A one-dimensional cluster ABCD with contact forces

The real line holds one particle A of mass 3, one particle B of mass 9, one particle C of mass 1 and one particle D of mass 1. H = Σpᵢ²/2mᵢ + Σgᵢⱼδ(xᵢ − xⱼ) over six pairs (ħ = 1), where g(AB) = −1, g(AC) = −4, g(AD) = −2, g(BC) = −4, g(BD) = −2 and g(CD) = 2. Is ABCD stable, and where is the bottom E of its spectrum?

Decimal bounds, including those on the margin of stability, are rounded outwards (lower ones down, upper ones up). Percentages come from the printed bounds.

A pair of reduced mass μ has the cusp exp(−κ|x|), with κ = −μg: κ(AB) = 1 × 9/4 = 9/4, κ(AC) = 4 × 3/4 = 3, κ(AD) = 2 × 3/4 = 3/2, κ(BC) = 4 × 9/10 = 18/5, κ(BD) = 2 × 9/10 = 9/5 and κ(CD) = −2 × 1/2 = −1. So AB is bound at −½ × 9/4 × 1 = −9/8, AC is bound at −½ × 3 × 4 = −6, AD is bound at −½ × 3/2 × 2 = −3/2, BC is bound at −½ × 18/5 × 4 = −36/5 and BD is bound at −½ × 9/5 × 2 = −9/5.

Hall–Post: the internal kinetic energy is the sum of the pairs' relative ones with weights (mᵢ + mⱼ)/14, and each weight divides that pair's energy. Dropping the CD repulsion leaves E ≥ −(9/8)/(6/7) − 6/(2/7) − (3/2)/(2/7) − (36/5)/(5/7) − (9/5)/(5/7) = −3213/80 = −40.1625.

Barta: E is at least the least Hψ/ψ of any positive ψ. The product ψ of the six cusps cancels every δ, and decays in each gap at the rate a = Σκ of the pairs spanning it. With vᵢ = −∂ᵢ ln ψ/mᵢ, the twelve orderings up to reflection have
ordering | a | v | Hψ/ψ = −Σ½mv² | probability, rounded to sum to 1
ABCD | 27/4, 99/10, 23/10 | −9/4, −7/20, 38/5, 23/10 | −3967/100 | 0.0854
ABDC | 27/4, 99/10, 28/5 | −9/4, −7/20, 43/10, 28/5 | −3307/100 | 0.0351
ACBD | 27/4, 127/20, 23/10 | −9/4, 2/5, 9/20, 23/10 | −1123/100 | 0.1332
ACDB | 27/4, 127/20, 153/20 | −9/4, 2/5, −13/10, 17/20 | −1177/100 | 0.0400
ADBC | 27/4, 121/20, 28/5 | −9/4, 7/10, 1/20, 28/5 | −2353/100 | 0.0574
ADCB | 27/4, 121/20, 153/20 | −9/4, 7/10, −8/5, 17/20 | −1237/100 | 0.0420
BACD | 153/20, 99/10, 23/10 | −17/20, −3/4, 38/5, 23/10 | −1781/50 | 0.0754
BADC | 153/20, 99/10, 28/5 | −17/20, −3/4, 43/10, 28/5 | −1451/50 | 0.0309
BCAD | 153/20, 121/20, 23/10 | −17/20, 8/5, 5/4, 23/10 | −238/25 | 0.1233
BDAC | 153/20, 127/20, 28/5 | −17/20, 13/10, 1/4, 28/5 | −1987/100 | 0.0483
CABD | 28/5, 127/20, 23/10 | −28/5, −1/4, 9/20, 23/10 | −1933/100 | 0.1605
CBAD | 28/5, 121/20, 23/10 | −28/5, −1/20, 5/4, 23/10 | −517/25 | 0.1685
The least value, in ABCD, proves E ≥ −3967/100 = −39.6700. The probabilities go as 1/Πa, and averaging with their unrounded values gives E ≤ −20.6879.

The v need not be a gradient. Squaring ∂ᵢ + mᵢvᵢ proves E ≥ −max Σ½mv² whenever the separation speeds of two neighbours, before and after their exchange, add up to at least −2g: 2 for AB, 8 for AC, 4 for AD, 8 for BC, 4 for BD and −4 for CD. The optimum rounds to this, with v reversed and negated in mirror images.
ordering | v | Σ½mv²
ABCD | −1.73, −0.21, 5.78, 1.34 | 22.2898
ABDC | −1.87, −0.28, 3.85, 4.29 | 22.21145
ACBD | −3.16, −1.1, 0.91, 2.44 | 22.28665
ACDB | −3.16, −0.01, −1.28, 1.19 | 22.1701
ADBC | −2.5, 0.36, 0.23, 5.03 | 22.3283
ADCB | −3.04, 0.69, −2.04, 1.16 | 22.23645
BACD | −0.75, −0.27, 6.1, 1.42 | 22.2538
BADC | −0.83, −0.42, 4, 4.68 | 22.31585
BCAD | −1.29, 0.97, 2.6, 2.87 | 22.21735
BDAC | −1.02, 1.21, 0.79, 5.64 | 22.2548
CABD | −6.11, −0.17, 0.48, 2.25 | 22.27745
CBAD | −5.8, −0.06, 1.29, 2.43 | 22.2848
In CBAD, for instance, CB has 5.74 + 2.26 = 8 with BCAD, BA has 1.35 + 0.65 = 2 with CABD and AD has 1.14 + 2.86 = 4 with CBDA. Hence E ≥ −22.3283.

For an upper bound, let the rate in a gap depend freely on the two groups that it separates: a = 7.3 for A–BCD, 8.6 for B–ACD, 5.6 for C–ABD, 2.3 for D–ABC, 8.8 for AB–CD, 7.6 for AC–BD and 7.3 for AD–BC.
ordering | probability, rounded to sum to 1 | v | Σ½mv² | contacts Σga
ABCD | 0.1064 | −73/30, −1/6, 6.5, 2.3 | 32.78 | −7.3 − 35.2 + 4.6 = −37.9
ABDC | 0.0437 | −73/30, −1/6, 3.2, 5.6 | 29.81 | −7.3 − 17.6 + 11.2 = −13.7
ACBD | 0.1232 | −73/30, −0.3, 53/90, 2.3 | 13.13 | −29.2 − 30.4 − 4.6 = −64.2
ACDB | 0.0329 | −73/30, −0.3, −1, 43/45 | 13.54 | −29.2 + 15.2 − 17.2 = −31.2
ADBC | 0.0527 | −73/30, 0, 17/90, 5.6 | 24.72 | −14.6 − 14.6 − 22.4 = −51.6
ADCB | 0.0343 | −73/30, 0, −1.3, 43/45 | 13.84 | −14.6 + 14.6 − 34.4 = −34.4
BACD | 0.0903 | −43/45, −1/15, 6.5, 2.3 | 27.89 | −8.6 − 35.2 + 4.6 = −39.2
BADC | 0.0371 | −43/45, −1/15, 3.2, 5.6 | 24.92 | −8.6 − 17.6 + 11.2 = −15
BCAD | 0.1088 | −43/45, 1.3, 5/3, 2.3 | 11.77 | −34.4 − 29.2 − 4.6 = −68.2
BDAC | 0.0429 | −43/45, 1, 2/3, 5.6 | 20.96 | −17.2 − 15.2 − 22.4 = −54.8
CABD | 0.1606 | −5.6, −2/3, 53/90, 2.3 | 20.55 | −22.4 − 7.6 − 4.6 = −34.6
CBAD | 0.1671 | −5.6, −17/90, 5/3, 2.3 | 22.65 | −22.4 − 7.3 − 4.6 = −34.3
The unrounded entries give E ≤ −21.2860, and sums of 3, 8 and 24 such functions give −21.3924, −21.5255 and −21.6028 (1.2 s).

Against E ≤ −21.6028, relative gaps are 86% for Hall–Post, 84% for Barta and 3.1% for the unrounded v, whose bound is −22.2703 (30 ms). Dropping the CD repulsion lowers that to −25.416. Uncertified, the optimum's multipliers (and the trial state) give probability 0.165 (0.165) to CBAD, 0.158 (0.155) to CABD and 0.152 (0.123) to ABCD, the trial state's three likeliest orderings, while ⟨δ⟩ is 4.19 (4.54) for AB, 4.12 (3.93) for AC, 1.90 (1.91) for AD, 4.61 (4.43) for BC, 1.97 (2.03) for BD and 1.17 (1.31) for CD.

The same bound on the fragments gives thresholds of at least −19.8190 for D + ABC, −87/10 for AD + BC, −39/5 for AC + BD, at least −7.4758 for A + BCD, at least −6.3146 for B + ACD, at least −6.1833 for C + ABD and −9/8 for AB + CD. So ABCD is stable, by at least 1.7838, or about 8.3% of |E|.